Bounds on the magnetization curve of the spin-1 Heisenberg antiferromagnet on the J₁–J₂ kagome lattice, J = (1, 1)

Spins 1 sit on the infinite J₁–J₂ kagome lattice. Its 2D cell has three sites (A1 to A3), and A2(1,−1) is A2 shifted by (1,−1) cells. Each cell's twelve bonds form two symmetry classes:
class 1, J₁ = 1: A1–A2, A1–A2(1,−1), A1–A3, A1–A3(0,−1), A2–A3, A2–A3(−1,0) (first neighbours, making a connected net)
class 2, J₂ = 1: A1–A2(1,0), A1–A2(0,−1), A1–A3(−1,0), A1–A3(1,−1), A2–A3(0,−1), A2–A3(−1,1) (second neighbours, making separate nets)
H = Σ J Sᵢ·Sⱼ − h Σ Sᶻᵢ counts each bond once, with ħ = 1. Bound the ground-state energy per site e at every h ≥ 0, and the field h* at which all spins become polarized.

Decimal bounds and ranges are rounded outwards (lower ends down, upper ends up). Gaps come from the rounded bounds.

Let c₁, c₂ be the mean of ⟨S·S⟩ over each class, and m that of ⟨Sᶻ⟩. Then e = 2c₁ + 2c₂ − hm. A piece with total spin T has Tᶻ ≤ T, so any rising line under its levels, plotted against T, is an operator inequality in Tᶻ. Averaged over the piece's symmetry copies, it holds for these means in any state. S₁, S₂, … are a piece's spins as listed, and a sum of spins shares its letter with its quantum number.

The bond A1–A2 has levels −2, −1, 1 at T = 0, 1, 2, so c₁ ≥ max[−2, 2m − 2, 4m − 3].
The bond A1–A2(1,0) likewise gives c₂ ≥ max[−2, 2m − 2, 4m − 3].
(a) On the triangle {A1, A3, A2(1,0)}, T = S₁+S₂+S₃ gives S₁·S₂ + S₁·S₃ + S₂·S₃ = (1/2)T(T+1) − 3. Its lowest level for each T is −3, −2, 0, 3 at T = 0, 1, 2, 3, and Tᶻ averages to 3m. So
  2c₁ + c₂ ≥ max[−3, 3m − 3, 6m − 4, 9m − 6].
(b) The triangle {A1, A2(1,0), A3(1,−1)} has the levels of (a), and Tᶻ averages to 3m. So
  3c₂ ≥ max[−3, 3m − 3, 6m − 4, 9m − 6].
(c) On the square pyramid {A1, A2, A2(0,−1), A3(−1,0), A3(0,−1)}, K = S₂+S₃, L = S₄+S₅, M = K+L and T = S₁+M give 2S₁·M + K·L = T(T+1) − (1/2)M(M+1) − (1/2)L(L+1) − (1/2)K(K+1) − 2. Its lowest level for each T is −9, −9, −8, −6, 2, 12 at T = 0, 1, 2, 3, 4, 5, and Tᶻ averages to 5m. So
  6c₁ + 6c₂ ≥ max[−9, 5m − 10, 10m − 12, 40m − 30, 50m − 38].

Minimizing e under these, with c₁ ≤ 1, c₂ ≤ 1 and |m| ≤ 1, gives a broken line:
h | optimal c₁, c₂ | optimal m | e ≥
0 to 5/3 | −7/10, −4/5 | 1/5 | −3 − (1/5)h
5/3 to 4 | −5/7, −5/7 | 2/7 | −20/7 − (2/7)h
4 to 8 | −2/3, −2/3 | 1/3 | −8/3 − (1/3)h
8 to 12 | 0, 0 | 2/3 | −(2/3)h
above 12 | 1, 1 | 1 | 4 − h
As e is concave in h, and its slope is at least −1, only the corners need proof, each by a positive combination of the inequalities:
  h = 0: e = 2(c₁ + c₂) ≥ −3
  h = 5/3: e = (1/3)(6c₁ + 6c₂ − 5m) ≥ −10/3
  h = 4: e = (2c₁ + c₂ − 3m) + (c₂ − m) ≥ −3 − 1 = −4
  h = 8: e = (2c₁ + c₂ − 6m) + (c₂ − 2m) ≥ −4 − 4/3 = −16/3
  h = 12: e = (2c₁ + c₂ − 9m) + (c₂ − 3m) ≥ −6 − 2 = −8

Trial states give upper bounds. In the cone state the spins have azimuth 0° at A1, 120° at A2, 240° at A3 in every cell, and one polar angle θ. So e ≤ −2 sin²θ + 4 cos²θ − h cos θ, which is least at cos θ = (1/12)h, up to 1.
State 1 has A1 down and the rest up: c₁ = −1/3, c₂ = −1/3 and m = 1/3, so e ≤ −4/3 − (1/3)h.
State 2 has all spins up: c₁ = 1, c₂ = 1 and m = 1, so e ≤ 4 − h.

The pieces are added one at a time below. Gaps are relative to 2.000, the size of the trial energy at h = 0. The last column is what the inequalities allow once e is at most the trial energy, before that is rounded.
h | e ≥ from bonds | with (a) | with (b) | with (c) | e ≤ | gap | m over its saturated value
0 | −8.000 | −5.000 | −4.000 | −3.000 | −2.000 (cone) | 50% | ≤ 0.42
2 | −8.000 | −5.000 | −4.000 | −3.429 | −2.166 (cone) | 63% | ≤ 0.53
4 | −8.000 | −5.000 | −4.000 | −4.000 | −2.666 (state 1) | 67% | ≤ 0.67
6 | −8.000 | −5.334 | −4.667 | −4.667 | −3.500 (cone) | 58% | 0.08 to 0.75
8 | −8.000 | −6.000 | −5.334 | −5.334 | −4.666 (cone) | 33% | 0.21 to 0.84
10 | −9.000 | −7.000 | −6.667 | −6.667 | −6.166 (cone) | 25% | 0.41 to 0.92

Above h = 12 the lower bound equals the polarized state's energy, so h* ≤ 12. The cone is lower than that state up to h = 12. So h* = 12 exactly.